Where Temple's bound loses for ¹Σ⁺, ³Σ⁺ and ³Π in LiH₂³⁺ (line with spacings R and 2R, R = 1.25 bohr)

Two electrons move in the continuum around fixed nuclei: Li, H(1) and H(2) lie on a line in that order, with spacings R and 2R, where R = 1.25. In atomic units Ĥ = h₁ + h₂ + 1/r₁₂, with h = −∇²/2 − 3/r_Li − 1/r_H(1) − 1/r_H(2). Energies omit the nuclear repulsion, 3/1.25 + 1/2.5 + 3/3.75 = 3.6. The point group is C∞v, of whose rotations about the z axis only multiples of 45° are used to sort the states. In each of the sectors ¹Σ⁺ (totally symmetric), ³Σ⁺ and ³Π (transforming like x), the levels are E₀ ≤ E₁ ≤ …, with each multiplet counted once. How is a trial function's residual spread over kinetic energy, and what does weighting it gain?

Bounds are rounded outwards (lower ones and ρ down, upper ones up), and gaps and percentages come from the printed numbers. Gaps, w and w·m are rounded up, and shares of ‖r‖² down.

Certified lower bounds on the levels of h include −5.586 (1σ), −2.647 (2σ), −1.999 (1π), −1.797 (3σ), −1.677 (4σ), −1.246 (2π) and −1.017 (3π). Their sums bound the levels of Ĥ, as the repulsion is positive. Bazley's projection, 1/r₁₂ ≥ (Q r₁₂ Q)⁻¹ with Q spanned by the pairs of 41 orbitals, restores part of it:

sector | some low configurations without repulsion | Bazley's E₀ ≥ | Bazley's E₁ ≥
¹Σ⁺ | (1σ)² −11.172, 1σ 2σ −8.233, 1σ 3σ −7.383 | −9.598 | −7.448
³Σ⁺ | 1σ 2σ −8.233, 1σ 3σ −7.383, 1σ 4σ −7.263 | −7.554 | −6.940
³Π | 1σ 1π −7.585, 1σ 2π −6.832, 1σ 3π −6.603 | −6.918 | −6.443

For a normalized ψ of K symmetrized correlated Gaussians, λ = ⟨Ĥ⟩ is an upper bound and r = (Ĥ − λ)ψ is the residual. If λ < ρ ≤ E₁, then (Ĥ − E₀)(Ĥ − ρ) ≥ 0, which gives Temple's E₀ ≥ λ − ‖r‖²/(ρ − λ). Even with half its kinetic energy, h is certified to stay above −11. So with T the electrons' kinetic energy and any s > 0, Ĥ + c ≥ (T + s)/2 for c = 22 + s/2. Dividing the product by Ĥ + c discounts the residual's short wavelengths, and gives the weighted bound E₀ ≥ λ − μ(ρ + c)/(ρ − λ) for a certified μ ≥ 2⟨r|(T + s)⁻¹|r⟩. Both norms are rounded up far enough to cover the rounding of λ.

Both norms come from m(t) = ⟨r|exp(−tT)|r⟩, in which kinetic energies above about 1/t are damped: ‖r‖² = m(0), and μ must be at least 2∫exp(−st)m(t)dt over t > 0. That integrand is convex, so trapezoids overestimate it, and any μ ≥ Σ w·m will do. The weight w is exp(−st) times the lengths of the intervals beside t, with 2/s for the unbounded one. Each sector's first table has m for several bases, and that sum for the largest, all rounded up. Its second compares some smaller bases' gaps with their error, estimated by the height δ of their λ above the best one.

¹Σ⁺ has ρ = −7.448, s = 5 and c = 24.5:

t | m, K = 8 | m, K = 32 | m, K = 128 | w | w·m
0 | 13.1 | 3.24 | 0.422 | 1.00×10⁻⁶ | 4.22×10⁻⁷
1×10⁻⁶ | not computed | not computed | 0.0237 | 5.00×10⁻⁶ | 1.19×10⁻⁷
5×10⁻⁶ | not computed | not computed | 0.00637 | 1.90×10⁻⁵ | 1.22×10⁻⁷
2×10⁻⁵ | not computed | 0.545 | 0.00212 | 9.50×10⁻⁵ | 2.02×10⁻⁷
0.0001 | 5.32 | 0.159 | 0.000642 | 0.000480 | 3.09×10⁻⁷
0.0005 | 1.96 | 0.0482 | 0.000185 | 0.00190 | 3.52×10⁻⁷
0.002 | 0.763 | 0.0149 | 6.03×10⁻⁵ | 0.00941 | 5.68×10⁻⁷
0.01 | 0.192 | 0.00296 | 1.48×10⁻⁵ | 0.0457 | 6.77×10⁻⁷
0.05 | 0.0340 | 0.000550 | 2.43×10⁻⁶ | 0.148 | 3.60×10⁻⁷
0.2 | 0.00583 | 9.84×10⁻⁵ | 2.90×10⁻⁷ | 0.203 | 5.89×10⁻⁸

The sum is at most 3.19×10⁻⁶. With μ = 3.19×10⁻⁶ and λ = −9.4597973 the gap is 3.19×10⁻⁶·17.052/2.0117973 ≤ 0.0000271, against Temple's 0.422/2.0117973 ≤ 0.210. So E₀ ∈ [−9.4598244, −9.4597973].

K | λ | δ | ‖r‖² | μ | Temple gap/δ | weighted gap/δ
2 | −9.252 | 0.208 | 35.7 | 0.407 | 95 | 18
4 | −9.398 | 0.0618 | 23.0 | 0.121 | 191 | 17
8 | −9.445 | 0.0148 | 13.1 | 0.0298 | 443 | 17
16 | −9.4573 | 0.00250 | 7.91 | 0.00606 | 1575 | 21
32 | −9.45954 | 0.000257 | 3.24 | 0.000662 | 6267 | 22

³Σ⁺ has ρ = −6.94, s = 5 and c = 24.5:

t | m, K = 16 | m, K = 64 | m, K = 256 | w | w·m
0 | 7.11 | 1.67 | 0.299 | 1.00×10⁻⁶ | 2.99×10⁻⁷
1×10⁻⁶ | not computed | not computed | 0.0200 | 5.00×10⁻⁶ | 1.00×10⁻⁷
5×10⁻⁶ | not computed | not computed | 0.00469 | 1.90×10⁻⁵ | 8.92×10⁻⁸
2×10⁻⁵ | not computed | 0.222 | 0.00178 | 9.50×10⁻⁵ | 1.70×10⁻⁷
0.0001 | 2.40 | 0.0772 | 0.000620 | 0.000480 | 2.98×10⁻⁷
0.0005 | 0.950 | 0.0228 | 0.000236 | 0.00190 | 4.49×10⁻⁷
0.002 | 0.422 | 0.00776 | 9.60×10⁻⁵ | 0.00941 | 9.04×10⁻⁷
0.01 | 0.117 | 0.00209 | 2.62×10⁻⁵ | 0.0457 | 1.20×10⁻⁶
0.05 | 0.0237 | 0.000428 | 3.83×10⁻⁶ | 0.148 | 5.67×10⁻⁷
0.2 | 0.00369 | 5.62×10⁻⁵ | 4.56×10⁻⁷ | 0.203 | 9.26×10⁻⁸

The sum is at most 4.17×10⁻⁶. With μ = 4.18×10⁻⁶ and λ = −7.541720 the gap is 4.18×10⁻⁶·17.56/0.601720 ≤ 0.000122, against Temple's 0.299/0.601720 ≤ 0.497. So E₀ ∈ [−7.541842, −7.541720].

K | λ | δ | ‖r‖² | μ | Temple gap/δ | weighted gap/δ
2 | −7.266 | 0.276 | 25.2 | 0.381 | 280 | 74
4 | −7.430 | 0.112 | 17.7 | 0.135 | 323 | 43
8 | −7.500 | 0.0417 | 13.2 | 0.0655 | 565 | 49
16 | −7.531 | 0.0107 | 7.11 | 0.0173 | 1124 | 48
32 | −7.5401 | 0.00162 | 3.58 | 0.00337 | 3683 | 61

³Π has ρ = −6.443, s = 5 and c = 24.5 (its Gaussians also reach ³Φ, which Bazley's bound puts above −6.177):

t | m, K = 16 | m, K = 64 | m, K = 256 | w | w·m
0 | 4.35 | 1.10 | 0.415 | 1.00×10⁻⁶ | 4.15×10⁻⁷
1×10⁻⁶ | not computed | not computed | 0.0493 | 5.00×10⁻⁶ | 2.47×10⁻⁷
5×10⁻⁶ | not computed | not computed | 0.00895 | 1.90×10⁻⁵ | 1.71×10⁻⁷
2×10⁻⁵ | not computed | 0.0690 | 0.00275 | 9.50×10⁻⁵ | 2.62×10⁻⁷
0.0001 | 0.784 | 0.0281 | 0.000973 | 0.000480 | 4.68×10⁻⁷
0.0005 | 0.278 | 0.00965 | 0.000409 | 0.00190 | 7.78×10⁻⁷
0.002 | 0.122 | 0.00322 | 0.000169 | 0.00941 | 1.60×10⁻⁶
0.01 | 0.0436 | 0.000947 | 5.33×10⁻⁵ | 0.0457 | 2.44×10⁻⁶
0.05 | 0.0104 | 0.000211 | 1.19×10⁻⁵ | 0.148 | 1.77×10⁻⁶
0.2 | 0.00187 | 3.41×10⁻⁵ | 1.93×10⁻⁶ | 0.203 | 3.92×10⁻⁷

The sum is at most 8.55×10⁻⁶. With μ = 8.55×10⁻⁶ and λ = −6.906310 the gap is 8.55×10⁻⁶·18.057/0.463310 ≤ 0.000334, against Temple's 0.415/0.463310 ≤ 0.896. So E₀ ∈ [−6.906644, −6.906310].

K | λ | δ | ‖r‖² | μ | Temple gap/δ | weighted gap/δ
2 | −6.711 | 0.195 | 22.6 | 0.316 | 432 | 109
4 | −6.848 | 0.0583 | 16.3 | 0.0941 | 690 | 72
8 | −6.889 | 0.0173 | 9.77 | 0.0231 | 1266 | 54

At most 2.72 m(t) of ‖r‖² can lie at kinetic energies T < 1/t, so the rest lies higher. That share is shown for the largest basis, using a lower bound on its ‖r‖². The table also gives the factors by which the error and the two norms fall as K grows, and the enclosure's width relative to the ionization energy (the ion's ground energy, from a separate trial function, less this level's upper bound: −5.582 + 9.459 = 3.877 for ¹Σ⁺, −5.582 + 7.541 = 1.959 for ³Σ⁺, −5.582 + 6.906 = 1.324 for ³Π).

sector | share of ‖r‖² | K | δ falls by | μ by | ‖r‖² by | width | seconds for the largest basis
¹Σ⁺ | 1 − 2.72·0.0237/0.420 ≥ 84% at T > 1000000 | 8 → 32 | 58 | 45 | 4.0 | 0.00070% | 15
³Σ⁺ | 1 − 2.72·0.0200/0.298 ≥ 81% at T > 1000000 | 8 → 32 | 26 | 19 | 3.7 | 0.0062% | 53
³Π | 1 − 2.72·0.00895/0.413 ≥ 94% at T > 200000 | 2 → 8 | 11 | 14 | 2.3 | 0.025% | 87